Moment hierarchy for the spin-1/2 Heisenberg model on the stacked deltoidal trihexagonal lattice, J = (1, 1, 1, 1, 1)

Spins 1/2 sit on the infinite stacked deltoidal trihexagonal lattice (identical layers directly above each other). Its 3D cell has six sites (A, B1 to B3, C1, C2), and B1(−1,1,0) is B1 shifted by (−1,1,0) cells. Each cell's 18 bonds form five symmetry classes:
class 1, J₁ = 1: A–B1, A–B1(−1,1,0), A–B2, A–B2(−1,0,0), A–B3, A–B3(0,1,0) (in a layer, making sheets)
class 2, J₂ = 1: B1–C1, B1–C2, B2–C1(0,1,0), B2–C2, B3–C1, B3–C2(−1,0,0) (in a layer, making sheets)
class 3, J₃ = 1: B1–B1(0,0,1), B2–B2(0,0,1), B3–B3(0,0,1) (between layers, making chains)
class 4, J₄ = 1: A–A(0,0,1) (between layers, making chains)
class 5, J₅ = 1: C1–C1(0,0,1), C2–C2(0,0,1) (between layers, making chains)
H = Σ J Sᵢ·Sⱼ counts each bond once, with ħ = 1. Bound the ground-state energy per site, e.

Bounds and proved ranges are rounded outwards (lower ends down, upper ends up), and a tiny safety margin can shift even round values. Gaps and percentages come from the printed numbers.

Let c₁, c₂, c₃, c₄, c₅ be the means of ⟨S·S⟩ over each class. Then e = c₁ + c₂ + 0.5 c₃ + (1/6)c₄ + (1/3)c₅. Squares give a first bound. Their four-spin terms cancel by S×S = iS, and an unbonded pair is given its extreme S·S.
Let S be A's spin, and L₁ the sum over B1, B1(−1,1,0), B2, B2(−1,0,0), B3, B3(0,1,0) and L₄ the sum over A(0,0,1), A(0,0,−1). For U = −4.9 S − 0.5 L₁ − 0.5 L₄ + iS×(L₁ + 0.9 L₄) and V = 2.4 + S·(L₁ + 0.9 L₄),
  0 ≤ U†·U + V² = 23.7675 + 17.5 S·L₁ + 16.33 S·L₄ + L₁² + 1.85 L₁·L₄ + 0.8575 L₄².
On average S·L₁ = 6c₁, S·L₄ = 2c₄, L₁² ≤ 12, L₁·L₄ ≤ 3 and L₄² ≤ 2, so 105c₁ + 32.66 c₄ ≥ −43.0325.
Let S be B1's spin, and L₁ the sum over A, A(1,−1,0), L₂ the sum over C1, C2 and L₃ the sum over B1(0,0,1), B1(0,0,−1). For U = −3.8 S − 0.4 L₁ − 0.5 L₂ − 0.5 L₃ + iS×(0.9 L₁ + L₂ + L₃) and V = 1.9 + S·(0.9 L₁ + L₂ + L₃),
  0 ≤ U†·U + V² = 14.44 + 11.77 S·L₁ + 13.2 S·L₂ + 13.2 S·L₃ + 0.7675 L₁² + 1.75 L₁·L₂ + 1.75 L₁·L₃ + L₂² + 2L₂·L₃ + L₃².
On average S·L₁ = 2c₁, S·L₂ = 2c₂, S·L₃ = 2c₃, L₁² ≤ 2, L₁·L₂ ≤ 1, L₁·L₃ ≤ 1, L₂² ≤ 2, L₂·L₃ ≤ 1 and L₃² ≤ 2, so 23.54 c₁ + 26.4 c₂ + 26.4 c₃ ≥ −25.475.
Let S be C1's spin, and L₂ the sum over B1, B2(0,−1,0), B3 and L₅ the sum over C1(0,0,1), C1(0,0,−1). For U = −3.4 S − 0.5 L₂ − 0.5 L₅ + iS×(L₂ + L₅) and V = 1.7 + S·(L₂ + L₅),
  0 ≤ U†·U + V² = 11.56 + 11.6 S·L₂ + 11.6 S·L₅ + L₂² + 2L₂·L₅ + L₅².
On average S·L₂ = 3c₂, S·L₅ = 2c₅, L₂² ≤ 3.75, L₂·L₅ ≤ 1.5 and L₅² ≤ 2, so 34.8 c₂ + 23.2 c₅ ≥ −20.31.
Multiplying by 0.005278, 0.01894 and 0.01437 and adding gives e ≥ −1.00148 + R, with the remainder R = −0.00004 c₁ − 0.0001 c₂ − 0.00002 c₃ − 0.00572 c₄ − 0.00006 c₅ (rounded away from zero). Since c₁ ≤ 1/4, c₂ ≤ 1/4, c₃ ≤ 1/4, c₄ ≤ 1/4 and c₅ ≤ 1/4, R ≥ −0.00149. So e ≥ −1.0030.

Any state bounds e from above. These repeat a unit along the given cell vectors, perhaps with commuting or disjoint gates on top, so that interval arithmetic can evaluate them on the infinite lattice.
optimized unit | repeated by | e ≤
twelve unentangled spins | (1,0,0) (0,1,0) (0,0,2) | −0.75 + 10⁻⁶
twelve spins with 36 commuting gates exp(−iθSᶻSᶻ), one a bond, in local axes | (1,0,0) (0,1,0) (0,0,2) | −0.8838
one 12-site cluster | (1,0,0) (0,1,0) (0,0,2) | −0.8338
one 12-site cluster joined by three 4-site gates | (1,0,0) (0,1,0) (0,0,2) | −0.8826

The matrix ⟨P†Q⟩ over any list of operators is positive semidefinite in every state. A ground state averaged over symmetries keeps its energy, so entries can be equated under translations and 24 point operations, and many vanish or coincide by spin symmetries and time reversal. Optimizing over the remaining entries, or moments, is a semidefinite program, whose dual certificate is verified in interval arithmetic. Lists are centred on A, B1 and C1, with 1 included, and reach is the sum of an operator's sites' distances from the centre, in bonds. For example, with A, B1, A(0,0,1) as sites 0 to 2, the matrix's real part, summed over components, includes
P \ Q | S₀ | S₁ | S₂ | iS₀×S₁ | iS₀×S₂
S₀ | 3/4 | c₁ | c₄ | −c₁ | −c₄
S₁ | c₁ | 3/4 | ⟨S₁·S₂⟩ | c₁ | 0
S₂ | c₄ | ⟨S₁·S₂⟩ | 3/4 | 0 | c₄
iS₀×S₁ | −c₁ | c₁ | 0 | 3/8 − (1/2)c₁ | (1/2)⟨S₁·S₂⟩
iS₀×S₂ | −c₄ | 0 | c₄ | (1/2)⟨S₁·S₂⟩ | 3/8 − (1/2)c₄

rung | operators added (how many at each centre) | moments | e ≥ | relative gap to −0.8838 | uncertified c₁, c₂, c₃, c₄, c₅ | seconds
1 | Sᵢ to reach 1 (9+7+6) | 16 | −2.2501 | 155% | −0.75, −0.75, −0.75, −0.75, −0.75 | <0.1
2 | Sᵢ to reach 2 (35+27+20) | 60 | −2.2501 | 155% | −0.75, −0.75, −0.75, −0.75, −0.75 | <0.1
3 | Sᵢ·Sⱼ on bonds to reach 3 (52+38+28) | 184 | −1.4298 | 62% | −0.47, −0.48, −0.48, −0.46, −0.49 | <0.1
4 | Sᵢ×Sⱼ on bonds to reach 3 (52+38+28) | 425 | −0.9788 | 11% | −0.31, −0.34, −0.33, −0.30, −0.35 | 0.3
5 | rank-2 SᵢSⱼ on bonds to reach 3 (52+38+28) | 425 | −0.9788 | 11% | −0.31, −0.34, −0.33, −0.30, −0.35 | 0.3
6 | products of spins two steps apart to reach 2 (162+105+72) | 1356 | −0.9369 | 6.0% | −0.30, −0.32, −0.32, −0.28, −0.33 | 2
7 | three-spin products to reach 2 (112+60+40) | 1356 | −0.9358 | 5.9% | −0.29, −0.32, −0.32, −0.29, −0.33 | 3
8 | Sᵢ to reach 3 (97+73+52); three-spin products to reach 4 (360+236+168) | 4434 | −0.9281 | 5.0% | −0.29, −0.32, −0.31, −0.29, −0.33 | 49
Rank 2 is the symmetric traceless part of the tensor product, and pairs two steps apart get all three products. Three-spin products live on connected triples, as Sᵢ(Sⱼ·Sₖ) and Sᵢ·(Sⱼ×Sₖ). The levels of a three-arm star require 3c₂ ≥ −1.25, but rungs 1, 2 and 3 have −2.25, −2.25 and −1.44. Rung 4 has −1.02.

Starting from rung 7's −0.9358, each group of operators is either dropped or extended by one shell, and the extensions' gains were used to choose rung 8:
operators | e ≥ if dropped | next reach (how many) | moments | e ≥ if extended
Sᵢ | −0.9535 | 3 (97+73+52) | 1788 | −0.9293
Sᵢ·Sⱼ on bonds | −0.9362 | 5 (174+130+90) | 2270 | −0.9358
Sᵢ×Sⱼ on bonds | −0.9535 | 5 (174+130+90) | 3138 | −0.9306
rank-2 SᵢSⱼ on bonds | −0.9359 | not run | – | –
products of spins two steps apart | −0.9608 | not run | – | –
three-spin products | −0.9369 | 3 (288+188+132) | 1356 | −0.9321
Dropping products of spins two steps apart costs most, 0.025 or 48% of that rung's gap. Of the extensions that were run, that of Sᵢ gains most, 0.0065 or 13% of that rung's gap. Adding Sᵢ·Sⱼ on bonds gained 0.8203 at first, but only 0.0004 of that is lost by dropping them now.

Rung 8 raises the −1.0030 worked out above to −0.9281, with a separate certificate that isn't printed. So −0.9281 ≤ e ≤ −0.8838, which is 0.1338 to 0.1781 below the unentangled state's −0.75. Quantum Monte Carlo on 1152 sites at temperature 1/40 gives an uncertified −0.9011 ± 0.0001, 61% of the way from the lower bound to the upper. Minimizing and maximizing a mean under rung 7 and e ≤ −0.8838 bounds it too.
symmetry-averaged mean | rung 8, uncertified | best trial state | proved range
c₁ | −0.293 | −0.284 | −0.328 to −0.193
c₂ | −0.321 | −0.303 | −0.389 to −0.208
c₃ | −0.313 | −0.296 | not run
c₄ | −0.285 | −0.275 | not run
c₅ | −0.331 | −0.311 | −0.438 to −0.142
S·S on A–C1 (2 steps) | 0.215 | not run | ≥ 0.076
S·S on A–B1(0,0,1) (2 steps) | 0.214 | not run | ≥ 0.106
S·S on A–C1(0,0,1) (3 steps) | −0.212 | not run | −0.314 to −0.032
S·S on A–B1(0,0,2) (3 steps) | −0.209 | not run | not run
S·S on A–C1(0,0,2) (4 steps) | 0.217 | not run | not run

At other values of the spin S, rung 7 and a state with commuting gates, its repeating unit and angles chosen afresh for each row, give these bounds, beside the rung's uncertified means, all divided by S²:
S | e/S² ≥ | e/S² ≤ | relative gap | c₁ | c₂ | c₃ | c₄ | c₅ | S·S on A–C1
1 | −3.3504 | −3.2579 | 2.8% | −1.09 | −1.14 | −1.12 | −1.07 | −1.16 | 0.93
3/2 | −3.2281 | −3.1697 | 1.8% | −1.06 | −1.09 | −1.08 | −1.04 | −1.10 | 0.95
2 | −3.1690 | −3.1264 | 1.4% | −1.04 | −1.07 | −1.06 | −1.03 | −1.08 | 0.97
5/2 | −3.1342 | −3.1007 | 1.1% | −1.03 | −1.05 | −1.05 | −1.03 | −1.06 | 0.97
3 | −3.1112 | −3.0837 | 0.89% | −1.03 | −1.04 | −1.04 | −1.02 | −1.05 | 0.98